Exactly solvable pieces for the spin-1/2 Heisenberg model on a six-coordinated hexagonal net, J = (1, 1)

Spins 1/2 sit on an infinite six-coordinated hexagonal net. Its 3D cell has three sites (A1 to A3), and A1(0,0,1) is A1 shifted by (0,0,1) cells. Each cell's nine bonds form two symmetry classes:
class 1, J₁ = 1: A1–A1(0,0,1), A2–A2(0,0,1), A3–A3(0,0,1) (making chains)
class 2, J₂ = 1: A1–A2, A1–A2(−1,0,0), A1–A3(0,0,−2), A1–A3(0,1,−2), A2–A3, A2–A3(1,1,0) (making separate nets)
H = Σ J Sᵢ·Sⱼ counts each bond once, with ħ = 1. Bound the ground-state energy per site, e.

Decimal bounds are rounded outwards (lower ones down, upper ones up). Gaps and percentages come from the printed numbers.

Let cₖ be the mean of ⟨S·S⟩ over class k. The classes have 1 and 2 bonds per site, so e = c₁ + 2c₂. An operator inequality on a small piece, averaged over its symmetry copies, constrains c₁ and c₂ in any state. Minimizing e under such constraints gives a lower bound. A piece's sites are numbered as listed, and a sum of spins shares its letter with its quantum number.

Single bonds allow −3/4 ≤ c₁, c₂ ≤ 1/4, so e ≥ −9/4, with the optimum c = (−3/4, −3/4).

Stars.
(a) On the six-arm star {A1, A2, A1(0,0,1), A1(0,0,−1), A2(−1,0,0), A3(0,0,−2), A3(0,1,−2)}, K = S₂+…+S₇ and T = S₁+K give S₁·K = (1/2)T(T+1) − (1/2)K(K+1) − 3/8, with minimum −2 at (K, T) = (3, 5/2) (next −3/2 at (2, 3/2), then −1 at (1, 1/2)). Its bonds 1–3, 1–4 (class 1) and 1–2, 1–5, 1–6, 1–7 (class 2) give 2c₁ + 4c₂ ≥ −2, which the last optimum's −9/2 violates.
By (a), e = (1/2)(2c₁ + 4c₂) ≥ −1, now at c = (−1/4, −3/8).

Complete multipartite pieces.
(b) On the square {A1, A2(0,0,1), A2, A1(0,0,1)} (opposite corners first), K = S₁+S₂, L = S₃+S₄ and T = K+L give K·L = (1/2)T(T+1) − (1/2)L(L+1) − (1/2)K(K+1), with minimum −2 at (K, L, T) = (1, 1, 0) (next −1 at (1, 1, 1)). Its bonds 1–4, 2–3 (class 1) and 1–3, 2–4 (class 2) give 2c₁ + 2c₂ ≥ −2, which the last optimum's −5/4 satisfies.
They gain nothing, as c = (−1/4, −3/8) still satisfies the one inequality kept for these pieces.

Trial states give upper bounds.
Point the spins in a plane, with A1 at 0°, A2 at 150°, A3 at 300°, and turn them by 0°, 0° and 225° per cell along the three axes. Then c₁ = (1/4)cos 135° and c₂ = (1/4)cos 150°, so e ≤ −0.6097.
Put A3 down and A1 and A2 up, reversing with each step along the third axis. Then 3 of 3 and 4 of 6 bonds are antiparallel, so c = (−1/4, −1/12) and e ≤ −5/12 < −0.4166.
On each antiparallel bond, with i up and j down, now apply exp(−2iθ SˣᵢSʸⱼ), and write s = sin θ, u = cos θ. These gates commute, and a partner of spin S shortens a site's mean spin by u^(2S). Summing 2S over a site's partners gives m = 4 (A1, A2) and 6 (A3). With g = uᵐ⁻¹, a gated bond's ⟨S·S⟩ is multiplied by gᵢgⱼ + s(gᵢ + gⱼ), and any other's by u^(2S) for each partner that its ends don't share:
  c₁ = −(1/6)u⁶ − (1/12)u¹⁰ − (1/3)su³ − (1/6)su⁵
  c₂ = −(1/12)u⁸ − (1/6)su³ − (1/6)su⁵
At s = 0.27, c ≈ (−0.30747, −0.13898) and e ≤ −0.5854.
Or isolate the bond {A1, A1(0,0,1)} and the square {A2, A3(0,0,1), A3, A2(0,0,1)}, repeated by (1,0,0), (0,1,0) and (0,0,2). Rotation-averaged ground states make all other bonds vanish. On {A2, A3(0,0,1), A3, A2(0,0,1)}, the levels are those of (b). So e ≤ (−3/4 − 2)/6 = −11/24 < −0.4583.

Each row keeps the pieces above it, except in the last column. Gaps run from the exact fractions above to the −0.6097 of the coplanar state, relative to its magnitude.
pieces added | inequalities kept for these pieces (the strongest for each left side) | e ≥ | gap | e ≥ from these and single bonds
single bonds | 4 | −2.2500 | 269% | −2.2500
stars | 6 | −1.0000 | 64% | −1.0000
complete multipartite pieces | 1 | −1.0000 | 64% | −1.7500
The last column also rests on:
  for complete multipartite pieces, e = c₂ + (1/2)(2c₁ + 2c₂) ≥ −3/4 − 1 = −7/4
Of the inequalities kept in all rows together, five aren't printed above, as no bound in the table needs them.

So −1.0000 ≤ e ≤ −0.6097. With e ≤ −0.6097, the inequalities above force −0.625 ≤ c₂ ≤ 0.071.

Varying J₂ alone also uses:
  2c₁ ≥ −1, from equal weights on the two-arm star {A1, A1(0,0,1), A1(0,0,−1)}
  4c₂ ≥ −3/2, from equal weights on the four-arm star {A1, A2, A2(−1,0,0), A3(0,0,−2), A3(0,1,−2)}
The bound is then a broken line:
J₂ | optimal c | e ≥
0 to 1 | (−1/2, −1/4) | −1/2 − (1/2)J₂
1 to 2 | (−1/4, −3/8) | −1/4 − (3/4)J₂